Bounds on the lowest ²Σ⁺ and ⁴Σ⁺ levels of LiHe₂⁴⁺ (line with spacings R and 3R/2, R = 1 bohr)

Three electrons move in the continuum around fixed nuclei: He(1), He(2) and Li lie on a line in that order, with spacings R and 3R/2, where R = 1. In atomic units Ĥ = h₁ + h₂ + h₃ + 1/r₁₂ + 1/r₁₃ + 1/r₂₃, with h = −∇²/2 − 2/r_He(1) − 2/r_He(2) − 3/r_Li. Energies omit the nuclear repulsion, 4/1 + 6/1.5 + 6/2.5 = 10.4. The point group is C∞v, of whose rotations about the z axis only multiples of 45° are used to sort the states. In each of the sectors ²Σ⁺ (totally symmetric) and ⁴Σ⁺, the levels are E₀ ≤ E₁ ≤ …, with each multiplet counted once. Enclose E₀.

Bounds are rounded outwards (lower ones and ρ down, upper ones up). Percentage gaps come from the printed numbers.

The simplest bound unites the centres. With the hydrogen-like g_A = −∇²/2 − 7/r_A, h = (2/7)g_He(1) + (2/7)g_He(2) + (3/7)g_Li, so dropping the repulsion and filling each g's shells gives at least −55.125 for doublets (1s² 2s) and −36.75 for quartets (1s 2s 2p). The states of h below −1.11 are counted by the eigenvalues above 1 of its Birman–Schwinger kernel. Expanding that in 1950 Sturmians, with a bound on the rest, shows that eigenvalue number 32 is at most 0.982, so there are only 31: 11×σ + 6×π + 3×δ + φ. Gaussian orbitals |i⟩ approximate those, and 2×π + 3×σ more allow for correlation. Bounds on their residuals prove h ≥ Σ eᵢ|i⟩⟨i| − 1.11(1 − P), where P projects on all 38. These are the main ones used below, with their radius about the centre of charge, their mean inverse distance from each kind of centre (which shows where they sit) and their e:

orbital | √⟨r²⟩ | ⟨1/r_He(1)⟩ | ⟨1/r_He(2)⟩ | ⟨1/r_Li⟩ | e
1σ | 1.17 | 0.48 | 0.86 | 2.69 | −6.734
2σ | 1.06 | 1.37 | 1.83 | 0.87 | −5.954
3σ | 1.38 | 1.69 | 1.26 | 0.68 | −4.220
1π | 1.46 | 0.62 | 0.84 | 0.70 | −3.317
4σ | 1.9 | 0.54 | 0.80 | 0.68 | −2.747
5σ | 2.2 | 0.44 | 0.61 | 0.84 | −2.494
6σ | 2.1 | 0.75 | 0.63 | 0.67 | −2.043
1δ | 2.2 | 0.45 | 0.53 | 0.48 | −2.037
1φ | 3.2 | 0.33 | 0.36 | 0.34 | −1.331

Without repulsion a configuration has its bare energy, the sum of its e. Bazley's projection restores part of the repulsion: by Cauchy–Schwarz, 1/r₁₂ is at least the operator that is (Q r₁₂ Q)⁻¹ on a set Q of orbital pairs and 0 elsewhere. One use of it is to split Ĥ into pairs, as half the sum of hᵢ + hⱼ + 2/rᵢⱼ. Each term is then above −11.574 (³Σ⁺) as a triplet and −11.663 (¹Σ⁺) as a singlet. That gives (3/4)(−11.574 − 11.663) ≥ −17.428 for doublets, which have on average 3/2 pairs of each kind, and (3/2)(−11.574) ≥ −17.361 for quartets, whose three pairs are all triplets. With the three projected repulsions kept together, a state with an electron outside P is only known to lie above the other two electrons' bound plus that electron's −1.11. That is a ceiling on the bounds, at −12.341 − 1.11 = −13.451 for doublets and −12.118 − 1.11 = −13.228 for quartets. With all pairs in Q, the sectors with the lowest bounds are:

sector | lowest configuration | bare | configurations | E₀ ≥
²Σ⁺ | (1σ)² 2σ | −6.734 − 6.734 − 5.954 = −19.422 | 2189 | −16.799
²Π | (1σ)² 1π | −6.734 − 6.734 − 3.317 = −16.785 | 3086 | −14.414
²Δ | (1σ)² 1δ | −6.734 − 6.734 − 2.037 = −15.505 | 2243 | −13.503
²Φ | (1σ)² 1φ | −6.734 − 6.734 − 1.331 = −14.799 | 1483 | ceiling
⁴Σ⁺ | 1σ 2σ 3σ | −6.734 − 5.954 − 4.220 = −16.908 | 906 | −15.048
⁴Π | 1σ 2σ 1π | −6.734 − 5.954 − 3.317 = −16.005 | 1444 | −14.200
⁴Δ | 1σ 2σ 1δ | −6.734 − 5.954 − 2.037 = −14.725 | 1030 | −13.282
⁴Φ | 1σ 2σ 1φ | −6.734 − 5.954 − 1.331 = −14.019 | 674 | ceiling
⁴Σ⁻ | 1σ (1π)² | −6.734 − 3.317 − 3.317 = −13.368 | 710 | ceiling

The next bare energies in ²Σ⁺ are 1σ (2σ)² at −18.642, (1σ)² 3σ at −17.688 and 1σ 2σ 3σ at −16.908. The next bare energies in ⁴Σ⁺ are 1σ 2σ 4σ at −15.435, 1σ 2σ 5σ at −15.182 and 1σ 2σ 6σ at −14.731. With Q limited to pairs of the lowest orbitals (28 s in all), the ceiling and the first two levels' bounds are:

orbitals | ²Σ⁺ ceiling | E₀ ≥ | E₁ ≥ | ⁴Σ⁺ ceiling | E₀ ≥ | E₁ ≥
2 | −13.516 | −17.022 | −16.627 | −13.268 | −16.379 | −14.906
3 | −13.508 | −16.968 | −16.454 | −13.245 | −15.164 | −14.883
5 | −13.505 | −16.964 | −16.451 | −13.245 | −15.164 | −14.883
8 | −13.496 | −16.940 | −16.425 | −13.244 | −15.151 | −14.629
12 | −13.487 | −16.911 | −16.391 | −13.237 | −15.102 | −14.024
18 | −13.483 | −16.901 | −16.378 | −13.236 | −15.087 | −13.871
31 | −13.480 | −16.889 | −16.365 | −13.234 | −15.073 | −13.864
34 | −13.463 | −16.855 | −16.353 | −13.233 | −15.070 | −13.852
38 | −13.451 | −16.799 | −16.303 | −13.228 | −15.048 | −13.841

For a normalized ψ of K symmetrized correlated Gaussians, λ = ⟨Ĥ⟩ is an upper bound and r = (Ĥ − λ)ψ is the residual. If λ < ρ ≤ E₁, then (Ĥ − E₀)(Ĥ − ρ) ≥ 0, which gives Temple's E₀ ≥ λ − ‖r‖²/(ρ − λ). Even with half its kinetic energy, h is certified to stay above −12.9. So with T the electrons' kinetic energy and any s > 0, Ĥ + c ≥ (T + s)/2 for c = 38.7 + s/2. Dividing the product by Ĥ + c discounts the residual's short wavelengths, and gives the weighted bound E₀ ≥ λ − μ(ρ + c)/(ρ − λ) for a certified μ ≥ 2⟨r|(T + s)⁻¹|r⟩. Both norms are rounded up far enough to cover the rounding of λ.

²Σ⁺ has ρ = −16.303, s = 10 and c = 43.7:

K | λ | ‖r‖² | μ | Temple's bound | weighted bound | seconds
4 | −16.043 | 34.3 | 0.515 | no bound | no bound | 0.2
8 | −16.334 | 32.2 | 0.401 | −1055.1 | −370.728 | 0.4
16 | −16.540 | 24.1 | 0.171 | −118.3 | −36.308 | 0.8
32 | −16.619 | 15.6 | 0.0654 | −66.0 | −22.290 | 2.1
64 | −16.646 | 9.11 | 0.0181 | −43.3 | −18.092 | 8.0
128 | −16.654 | 5.17 | 0.00491 | −31.4 | −17.038 | 33
256 | −16.6558 | 2.73 | 0.00104 | −24.40 | −16.7366 | 140

In the last row ρ − λ = 0.3528, so the weighted bound subtracts 0.00104·27.397/0.3528 ≤ 0.0808.

⁴Σ⁺ has ρ = −13.841, s = 10 and c = 43.7:

K | λ | ‖r‖² | μ | Temple's bound | weighted bound | seconds
4 | −14.650 | 35.2 | 0.480 | −58.2 | −32.367 | 0.2
8 | −14.828 | 25.0 | 0.210 | −40.2 | −21.181 | 0.5
16 | −14.930 | 17.8 | 0.0910 | −31.3 | −17.426 | 1.2
32 | −14.969 | 10.4 | 0.0310 | −24.19 | −15.790 | 3.4
64 | −14.983 | 6.63 | 0.00874 | −20.79 | −15.212 | 9.6
128 | −14.9870 | 2.77 | 0.00215 | −17.41 | −15.0431 | 32
256 | −14.9878 | 1.71 | 0.000431 | −16.48 | −14.9991 | 130

In the last row ρ − λ = 1.1468, so the weighted bound subtracts 0.000431·29.859/1.1468 ≤ 0.0113.

Here are the lower bounds together. In brackets is each one's gap to the best upper bound, relative to the ionization energy (the ion's ground energy, from a separate trial function, less this level's upper bound: −12.306 + 16.655 = 4.349 for ²Σ⁺) and the mean electron repulsion (1.866 for ⁴Σ⁺).

method | ²Σ⁺ | ⁴Σ⁺
united centres | −55.125 (885%) | −36.75 (1166%)
bare | −19.422 (64%) | −16.908 (103%)
pairs | −17.428 (18%) | −17.361 (127%)
Bazley, 38 orbitals | −16.799 (3.3%) | −15.048 (3.2%)
Temple | −24.40 (178%) | −16.48 (80%)
weighted | −16.7366 (1.9%) | −14.9991 (0.61%)
E₀ ∈ | [−16.7366, −16.6558] | [−14.9991, −14.9878]

⁴Σ⁺ − ²Σ⁺ is in [1.6567, 1.7488], and the first row whose bound on ⁴Σ⁺ proves that order is "Bazley, 38 orbitals". Adding 10.4 for the centres puts ²Σ⁺ above −6.337, at least 2.885 above separated ground-state Li⁺ + He⁺ + He²⁺ (at most −(3 − 5/16)² − 2 ≤ −9.222, by a screened 1s² trial function). Adding 10.4 for the centres puts ⁴Σ⁺ above −4.600, at least 3.900 above separated ground-state Li²⁺ + He⁺ + He⁺ (−9/2 − 2 − 2 = −8.5). The lowest doublet is ²Σ⁺, as the same methods give ²Π ≥ −14.414, ²Δ ≥ −13.503 and at least −13.451 in every other sector. The lowest quartet is ⁴Σ⁺, as the same methods give ⁴Π ≥ −14.200, ⁴Δ ≥ −13.282 and at least −13.228 in every other sector. The last trial functions have these means, which are not bounds (Σ runs over the electrons or their pairs, and equivalent centres are averaged):

state | kinetic energy | r₁₂ | Σ1/rᵢⱼ | Σ1/r_He(1) | Σ1/r_He(2) | Σ1/r_Li
²Σ⁺ | 9.230 | 1.66 | 2.520 | 2.740 | 3.543 | 5.280
⁴Σ⁺ | 10.335 | 1.91 | 1.866 | 3.482 | 3.822 | 4.194